A two-dimensional donor in a 60° sector with a Neumann wall: local-energy bounds

In effective atomic units, H = −½∇² − 1/r acts in the 2D continuum region r < 2, 0 < φ < π/3, with ∂ψ/∂r = 0 at r = 2 and ψ = 0 on the flat part of the boundary. Bound E, the second level with the angular factor sin 3φ, from both sides. Levels are counted within that sector.

Bounds are rounded outwards (lower ones down, upper ones up). Gaps come from the printed numbers.

The angular factor is an eigenfunction of the angular Laplacian with eigenvalue −9. Put r = 2x and write the radial function as r³ f(x). On 0 < x < 1,
  Hf = [−x f″ − 7f′ − 4f]/(8x).
The boundary condition is f′(1) = −3f(1). Any such f with one simple node and a bounded local energy e = Hf/f is the second eigenfunction of H − e, with eigenvalue 0, so E lies between the extremes of e. The node is put at x = 4/5. For e to stay finite, f needs f′(0) = −(4/7)f(0) (the cusp) and f″(4/5) = −(35/4)f′(4/5).

The simplest choice is f = 1904 − 1088x − 8063x² + 11480x³ − 4275x⁴ = (4 − 5x)(476 + 323x − 1612x² + 855x³). Then e = (8335 − 6938x − 855x²)/(952 + 646x − 3224x² + 1710x³), which is least at x = 1 and greatest at x = 0, so 271/42 ≤ E ≤ 8335/952.

Degree 6 allows:
  f = (4 − 5x)(56 + 38x − 148x² − 57x³ + 191x⁴ − 75x⁵) = 224 − 128x − 782x² + 512x³ + 1049x⁴ − 1255x⁵ + 375x⁶,
  f′ = −128 − 1564x + 1536x² + 4196x³ − 6275x⁴ + 2250x⁵,
  f″ = −1564 + 3072x + 12588x² − 25100x³ + 11250x⁴,
  8x·Hf = 13024x − 10696x² − 44008x³ + 64829x⁴ − 21980x⁵ − 1500x⁶,
  e = (3256 + 1396x − 9257x² + 4636x³ + 300x⁴)/(448 + 304x − 1184x² − 456x³ + 1528x⁴ − 600x⁵).
Expand both polynomials in x^j(1 − x)^(5 − j):
j | numerator | denominator | ratio
0 | 3256 | 448 | 7.27
1 | 17676 | 2544 | 6.95
2 | 28887 | 4512 | 6.40
3 | 17801 | 2296 | 7.75
4 | 3665 | 520 | 7.05
5 | 331 | 40 | 8.28
The denominators are positive, so f has no other zero and e is a weighted mean of the ratios. Rows 2 and 5 prove 6.40 ≤ E ≤ 8.28. Subdivision sharpens that to 6.86 ≤ E ≤ 8.28, with e least near x = 0.38.

The next level in the sector is Δ ≈ 7.91 higher. Polynomials that share a numerical solution's node, near x = 0.7907, are fitted to flatten e about its energy. Checked exactly, they give:
degree | lower | upper | gap/Δ | seconds
6 | 7.06 | 7.28 | 0.028 | 0.01
8 | 7.136 | 7.149 | 0.0016 | 0.02
10 | 7.14282 | 7.14327 | 5.7e-5 | 0.03
12 | 7.1430461 | 7.1430559 | 1.2e-6 | 0.04
15 | 7.143050979 | 7.143050995 | 2.0e-9 | 0.1

At E ≈ 7.143 the eigenfunction's series begins 1 − 0.571x − 3.43x² + 1.72x³ + 4.73x⁴ − 2.13x⁵, and f/224 begins 1 − 0.571x − 3.49x² + 2.29x³ + 4.68x⁴ − 5.60x⁵. The printed f of degree 6 has ⟨r⟩ ≈ 1.236, against 1.241 for the eigenfunction (both uncertified). Its bounds are 0.18 Δ apart, while its mean energy is only 5.8e-4 Δ below E (from unrounded values). With the node held at 4/5, the fit of degree 15 gives only 6.8 ≤ E ≤ 8.0, a gap of 0.15 Δ.

Local-energy bounds on the same level as the outer wall moves:
outer wall's r | lower | upper
1.4 | 15.1233 | 15.1234
1.8 | 8.9287 | 8.9288
2 | 7.1430 | 7.1431
2.6 | 4.0678 | 4.0679